Rydberg blockade on a king's graph with vacancies (24 atoms), at detuning Δ = 0

24 atoms sit on a square grid of spacing 1 (dots are empty):
  .  1  2  3  4  5
  .  6  7  8  .  .
  .  9 10 11 12  .
 13 14 15 16 17 18
 19 20 21 22 23 24
A radius of 1.6 blockades 63 pairs. No such pair may be doubly excited. In units of half the Rabi frequency, H = −Σ σˣᵢ − Δk on the allowed configurations, where k counts excited atoms and Δ = 0. Bound the lowest energy E₀.

Bounds, including those on Hψ/ψ, ⟨k⟩ and the cliques' levels, are rounded outwards (lower ones down, upper ones up). Widths come from the printed bounds.

Keeping the blockade only inside the cliques {1}, {2,3,8}, {4,5}, {6,7,9,10}, {11,12}, {13,14,19,20}, {15,16,21,22}, {17,18,23,24} enlarges the space, which can only lower the energy. Each clique is then a superatom whose drive grows as √size, with lowest level −√4 = −2, −√3 > −1.733, −√2 > −1.415 and −√1 = −1, so E₀ ≥ −4×2 − 1.733 − 2×1.415 − 1 = −13.563.

Off-diagonal elements are ≤ 0, so E₀ ≥ min Hψ/ψ for any ψ > 0 (Barta). The N(k) configurations with k excitations leave at most F(k) atoms free to be excited. Take ψ = 0.56ᵏ. Then Hψ/ψ (last column) is lowest for an excited set that leaves the most free:
k | N | such a set | its free atoms | F | −k/0.56 − 0.56F ≥
0 | 1 | {} | {1…24} | 24 | −13.44
1 | 24 | {5} | {1,2,3,6…24} | 22 | −14.11
2 | 213 | {1,5} | {3,8…24} | 18 | −13.66
3 | 897 | {1,3,5} | {9…24} | 16 | −14.32
4 | 1911 | {1,3,5,19} | {9,10,11,12,15,16,17,18,21,22,23,24} | 12 | −13.87
5 | 2056 | {1,3,5,9,19} | {11,12,16,17,18,21,22,23,24} | 9 | −13.97
6 | 1057 | {1,3,5,9,19,21} | {11,12,17,18,23,24} | 6 | −14.08
7 | 236 | {1,3,5,9,11,19,21} | {18,23,24} | 3 | −14.18
8 | 18 | {1,3,5,9,11,18,19,21} | {} | 0 | −14.29
So this ψ gives E₀ ≥ −14.32. From above, ψ = 0.5ᵏ weights the rows by N×0.25ᵏ ≈ 1, 6, 13.3, 14.0, 7.46, 2.01, 0.258, 0.0144, 0.000275. The unrounded weights give ⟨k⟩ ≥ 2.636, so E₀ ≤ −(2/0.5)⟨k⟩ ≤ −10.54.

Now let ψ be any function of k. Barta gives E₀ ≥ −14.01 if every ratio r(k) = ψ(k+1)/ψ(k) has F(k)r(k) ≤ 14.01 − k/r(k−1). Rounding each down:
  r(0) = 14.01/24 → 0.583
  r(1) = (14.01 − 1/0.583)/22 → 0.558
  r(2) = (14.01 − 2/0.558)/18 → 0.579
  r(3) = (14.01 − 3/0.579)/16 → 0.551
  r(4) = (14.01 − 4/0.551)/12 → 0.562
  r(5) = (14.01 − 5/0.562)/9 → 0.568
  r(6) = (14.01 − 6/0.568)/6 → 0.574
  r(7) = (14.01 − 7/0.574)/3 → 0.604
and finally 14.01 − 8/0.604 ≈ 0.76 ≥ 0. This is a tridiagonal eigenproblem with squared off-diagonals (k+1)F(k) = 24, 44, 54, 64, 60, 54, 42, 24. Rayleigh's upper bound replaces F(k) by its mean (k+1)N(k+1)/N(k), giving 24, 2²×213/24 ≈ 35.5, 3²×897/213 ≈ 37.9, 4²×1911/897 ≈ 34.1, 5²×2056/1911 ≈ 26.9, 6²×1057/2056 ≈ 18.5, 7²×236/1057 ≈ 10.9, 8²×18/236 ≈ 4.88.

Barta's and Rayleigh's bounds, each optimized separately, with parameters counted after symmetry and widths relative to the 10.9621 that driving provably gains:
  ψ(k), from the two tridiagonal eigenvalues (8 parameters): [−14.0008, −10.5784], 31%
  a factor per excited atom (24 parameters, 0.2 s): [−12.7820, −10.9170], 17%
  × a function of k (31 parameters, 0.2 s): [−12.1872, −10.9263], 12%
  × a factor per free atom (51 parameters, 1 s): [−11.1943, −10.9592], 2.1%
  eigenvector (all 6413 configurations): [−10.9622, −10.9621]

Eigenvectors also give E₀ ≥ −10.2381 at Δ = −0.25 and −11.7723 at 0.25. By concavity in Δ, the ground state's ⟨k⟩ lies between 4(10.9621 − 10.2381) = 2.896 and 4(11.7723 − 10.9621) = 3.2408.